Conserved strings in an Ising model with transverse fields on some sites on two triangles that share a side

Each site has a spin ½ with Pauli matrices X, Y, Z, and a string is a product of these. Find the lowest eigenvalue E₀, and the next, of
  (a) H = −2Z₁Z₂ − 2Z₁Z₃ − 2Z₂Z₃ − 2Z₂Z₄ − 2Z₃Z₄ − X₂
  (b) H = 2Z₁Z₂ + 2Z₁Z₃ + 2Z₂Z₃ + 2Z₂Z₄ + 2Z₃Z₄ − X₄
  (c) H = −Z₁Z₂ − Z₁Z₃ − Z₂Z₃ − Z₂Z₄ − Z₃Z₄ − X₁
  (d) H = Z₁Z₂ + Z₁Z₃ + Z₂Z₃ + Z₂Z₄ + Z₃Z₄ − 2X₃

Lower bounds are rounded down. Percentages come from the rounded numbers as printed.

(a) A sum Σ aP of mutually anticommuting strings squares to Σ a², so it is at least −√(Σ a²). Splitting the terms into such groups,
  −X₂ − 2Z₁Z₂ ≥ −√(1 + 4) = −√5
  −2Z₁Z₃ − 2Z₂Z₃ − 2Z₂Z₄ − 2Z₃Z₄ ≥ −8 (term by term)
and E₀ ≥ −8 − √5 ≥ −10.2361.

The independent strings q₁ = Z₁Z₃ and q₂ = Z₁Z₄ commute with each other and with every term, so each can be set to ±1. Since Z₂Z₃ = q₁·Z₁Z₂, Z₂Z₄ = q₂·Z₁Z₂, Z₁Z₃ = q₁, Z₃Z₄ = q₁q₂,
  H = −2q₁ − 2q₁q₂ + (−2 − 2q₁ − 2q₂)Z₁Z₂ − X₂.
Here Z₁Z₂ and X₂ anticommute. In a sector their sum is traceless, and gives a square root with either sign.

Each row is a sector. Its lowest level is the constant, if any, minus the length of each vector of coefficients.
q₁ q₂ | constant | coefficients of Z₁Z₂, X₂ | lowest level
+ + | −4 | (−6, −1) | −4 − √37 ≈ −10.083
+ − | 0 | (−2, −1) | −√5 ≈ −2.236
− + | 4 | (−2, −1) | 4 − √5 ≈ 1.764
− − | 0 | (2, −1) | −√5 ≈ −2.236

Each choice of the q's and of the roots' signs holds two states. So E₀ = −4 − √37 ≈ −10.0828, with two states. The next level is −√5, and the gap is 4 − √5 + √37 ≈ 7.8467. The first bound was 1.5% too low.

(b) Grouping the terms,
  −X₄ + 2Z₂Z₄ ≥ −√(1 + 4) = −√5
  2Z₁Z₂ + 2Z₁Z₃ + 2Z₂Z₃ + 2Z₃Z₄ ≥ −8 (term by term)
and E₀ ≥ −8 − √5 ≥ −10.2361.

The independent strings q₁ = Z₁Z₂ and q₂ = Z₁Z₃ commute with each other and with every term, so each can be set to ±1. Since Z₃Z₄ = q₁q₂·Z₂Z₄, Z₁Z₂ = q₁, Z₁Z₃ = q₂, Z₂Z₃ = q₁q₂,
  H = 2q₁ + 2q₂ + 2q₁q₂ + (2 + 2q₁q₂)Z₂Z₄ − X₄.
Here Z₂Z₄ and X₄ anticommute. In a sector their sum is traceless, and gives a square root with either sign.

q₁ q₂ | constant | coefficients of Z₂Z₄, X₄ | lowest level
+ + | 6 | (4, −1) | 6 − √17 ≈ 1.877
+ − | −2 | (0, −1) | −3
− + | −2 | (0, −1) | −3
− − | −2 | (4, −1) | −2 − √17 ≈ −6.123

Each choice of the q's and of the roots' signs holds two states. So E₀ = −2 − √17 ≈ −6.1231, with two states. The next level is −3, and the gap is −1 + √17 ≈ 3.1231. The first bound was 67% too low.

(c) Grouping the terms,
  −X₁ − Z₁Z₂ ≥ −√(1 + 1) = −√2
  −Z₁Z₃ − Z₂Z₃ − Z₂Z₄ − Z₃Z₄ ≥ −4 (term by term)
and E₀ ≥ −4 − √2 ≥ −5.4143.

The independent strings q₁ = Z₂Z₃ and q₂ = Z₂Z₄ commute with each other and with every term, so each can be set to ±1. Since Z₁Z₃ = q₁·Z₁Z₂, Z₂Z₃ = q₁, Z₂Z₄ = q₂, Z₃Z₄ = q₁q₂,
  H = −q₁ − q₂ − q₁q₂ + (−1 − q₁)Z₁Z₂ − X₁.
Here Z₁Z₂ and X₁ anticommute. In a sector their sum is traceless, and gives a square root with either sign.

q₁ q₂ | constant | coefficients of Z₁Z₂, X₁ | lowest level
+ + | −3 | (−2, −1) | −3 − √5 ≈ −5.236
+ − | 1 | (−2, −1) | 1 − √5 ≈ −1.236
− + | 1 | (0, −1) | 0
− − | 1 | (0, −1) | 0

Each choice of the q's and of the roots' signs holds two states. So E₀ = −3 − √5 ≈ −5.2361, with two states. The next level is 1 − √5, and the gap is 4. The first bound was 3.4% too low.

(d) Grouping the terms,
  −2X₃ + Z₁Z₃ ≥ −√(4 + 1) = −√5
  Z₁Z₂ + Z₂Z₃ + Z₂Z₄ + Z₃Z₄ ≥ −4 (term by term)
and E₀ ≥ −4 − √5 ≥ −6.2361.

The independent strings q₁ = Z₁Z₂ and q₂ = Z₁Z₄ commute with each other and with every term, so each can be set to ±1. Since Z₂Z₃ = q₁·Z₁Z₃, Z₃Z₄ = q₂·Z₁Z₃, Z₁Z₂ = q₁, Z₂Z₄ = q₁q₂,
  H = q₁ + q₁q₂ + (1 + q₁ + q₂)Z₁Z₃ − 2X₃.
Here Z₁Z₃ and X₃ anticommute. In a sector their sum is traceless, and gives a square root with either sign.

q₁ q₂ | constant | coefficients of Z₁Z₃, X₃ | lowest level
+ + | 2 | (3, −2) | 2 − √13 ≈ −1.606
+ − | 0 | (1, −2) | −√5 ≈ −2.236
− + | −2 | (1, −2) | −2 − √5 ≈ −4.236
− − | 0 | (−1, −2) | −√5 ≈ −2.236

Each choice of the q's and of the roots' signs holds two states. So E₀ = −2 − √5 ≈ −4.2361, with two states. The next level is −√5, and the gap is 2. The first bound was 47% too low.